Freezing one spin at a time: a lower bound for a 14-site piece of the square lattice in the Hubbard model

The sites, with one orbital each, lie on a square grid:

 1   2
 3   4   5   6   7
 8   9  10  11  12
            13  14

The 19 nearest-neighbour bonds are 1–2, 3–4–5–6–7, 8–9–10–11–12, 13–14, 1–3, 2–4, 3–8, 4–9, 5–10, 6–11, 7–12, 11–13 and 12–14. The Hamiltonian is H = −Σ tᵢⱼhᵢⱼ + U Σ nᵢ↑nᵢ↓, where hᵢⱼ = Σσ (c†ᵢσ cⱼσ + h.c.) hops along a bond. The hopping tᵢⱼ is 0.5 on the diagonals 1–4, 2–3, 2–5, 3–9, 4–8, 4–10, 5–9, 5–11, 6–10, 6–12, 7–11, 10–13, 11–14 and 12–13, and 1 on the other bonds, with U = 2.

We bound E₀, the lowest energy of this finite lattice model with 12 electrons, from below using only 14×14 matrices.

Bounds are rounded outwards (lower ones down, upper ones up), unless marked “about”. Gaps and percentages come from the printed numbers.

The one-electron levels are −4.012, −3.137, −1.493, −1.128, −0.812, 0.192, 0.593, 0.892, 1.097, 1.121, 1.507, 1.592, 1.713 and 1.876, so 12 free electrons close a shell below a gap of 0.401. Minimizing the one-body part and the interaction separately gives about −20.78. From above, the best determinant found gives −15.621 and a matrix-product state of bond dimension 200 gives E₀ ≤ −16.392, a correlation energy of 0.771.

Every multiplet has a state with six electrons of each spin. Write H = H↑ + H↓, where H↑ has the up spins' one-body terms and half of the interaction. The down electrons don't move in H↑ (a Falicov–Kimball model), so its minimum is found by freezing them on six sites, raising those by 1, and filling the lowest six levels. H↓ has the same minimum. There are 3,003 patterns, in 1,519 symmetry classes, and all were bounded in interval arithmetic in 0.08 s. These are the lowest eight and the highest two. A bond is cut if just one of its ends holds a frozen electron.

frozen on | equivalent patterns | nearest-neighbour bonds cut | moving electrons there | energy ≥
{3, 4, 6, 9, 11, 12} | 1 | 12 | 1.55 | −8.4551
{2, 3, 6, 9, 11, 12} | 2 | 14 | 1.56 | −8.4362
{2, 3, 6, 9, 12, 13} | 1 | 16 | 1.55 | −8.4276
{2, 3, 4, 6, 9, 11} | 2 | 11 | 1.57 | −8.4208
{2, 3, 4, 6, 9, 12} | 2 | 12 | 1.58 | −8.4184
{2, 3, 4, 6, 11, 12} | 2 | 11 | 1.57 | −8.4165
{2, 4, 6, 9, 11, 12} | 2 | 11 | 1.57 | −8.4122
{2, 3, 4, 9, 11, 12} | 2 | 11 | 1.57 | −8.4117
{1, 2, 3, 8, 9, 14} | 2 | 6 | 2.17 | −7.9671
{1, 2, 3, 5, 8, 9} | 2 | 7 | 2.25 | −7.9500

With {3, 4, 6, 9, 11, 12} frozen, the filled levels are −3.515, −2.588, −1.261, −0.899, −0.651 and 0.459, and the next is 0.970. Before rounding, the filled levels add up to the table's first energy, so E₀ ≥ 2×(−8.4551) = −16.9102. That closes 88% of the distance from −20.78 to the upper bound and leaves 67% of the correlation energy.

Nothing yet makes the frozen and the moving electrons share one density, as the two spins do at Sᶻ = 0 in any multiplet. Adding Σ wᵢ(nᵢ↑ − nᵢ↓) to H↑ and subtracting it from H↓ leaves H unchanged, and keeps the halves mirror images. A moving electron now pays wᵢ and a frozen one −wᵢ. The table gives mean densities per spin and site for the pattern above, each rounded on its own, and tuned values of w, with w₁ = 0.

equivalent sites | frozen | moving | trial state | w
1, 14 | 0 | 0.61 | 0.46 | 0
2, 13 | 0 | 0.48 | 0.43 | −0.01
3, 12 | 1 | 0.26 | 0.44 | 0
4, 11 | 1 | 0.25 | 0.40 | −0.04
5, 10 | 0 | 0.56 | 0.41 | 0.01
6, 9 | 1 | 0.26 | 0.42 | −0.03
7, 8 | 0 | 0.58 | 0.45 | 0.02

lowest patterns now | bonds cut | filled levels' sum ≥ | Σw over the pattern | energy ≥
{2, 3, 6, 9, 12, 13} | 16 | −8.4499 | −0.08 | −8.3699
{1, 4, 6, 8, 10, 12} | 17 | −8.4081 | −0.04 | −8.3681
{1, 4, 7, 8, 10, 14} | 15 | −8.3565 | 0.01 | −8.3665
{1, 4, 8, 10, 12, 13} | 16 | −8.3855 | −0.02 | −8.3655
{1, 4, 5, 7, 11, 14} | 15 | −8.4153 | −0.05 | −8.3653
{1, 5, 7, 8, 10, 14} | 12 | −8.3039 | 0.06 | −8.3639

So E₀ ≥ 2×(−8.3699) = −16.7398, and the gap shrinks by 33%, to 45% of the correlation energy. For other U and electron numbers N the same steps give:

U | N | a lowest pattern at w = 0 | bonds cut | E₀ ≥ | with tuned w | E₀ ≤ (determinant)
−4 | 12 | {1, 5, 7, 8, 10, 14} | 12 | −35.776 | −35.532 | −32.620
0.5 | 12 | {3, 4, 6, 9, 11, 12} | 12 | −19.637 | −19.583 | −19.489
4 | 12 | {2, 3, 6, 9, 12, 13} | 16 | −14.330 | −14.204 | −11.474
8 | 12 | {1, 4, 7, 8, 11, 14} | 16 | −11.433 | −11.380 | −7.790
16 | 12 | {1, 4, 5, 6, 8, 13} | 12 | −9.176 | −9.082 | −5.529
2 | 6 | {2, 7, 8} | 6 | −16.707 | −16.288 | −15.910
2 | 8 | {1, 2, 8, 9} | 5 | −18.128 | −17.967 | −17.263
2 | 10 | {1, 3, 4, 11, 12} | 10 | −18.517 | −18.229 | −17.536
2 | 14 | {2, 3, 4, 6, 11, 12, 13} | 11 | −14.384 | −14.176 | −12.571
2 | 16 | {2, 3, 4, 5, 6, 10, 11, 12} | 9 | −10.746 | −10.282 | −8.735
2 | 18 | {2, 3, 4, 5, 6, 8, 9, 10, 11} | 5 | −6.138 | −5.652 | −4.234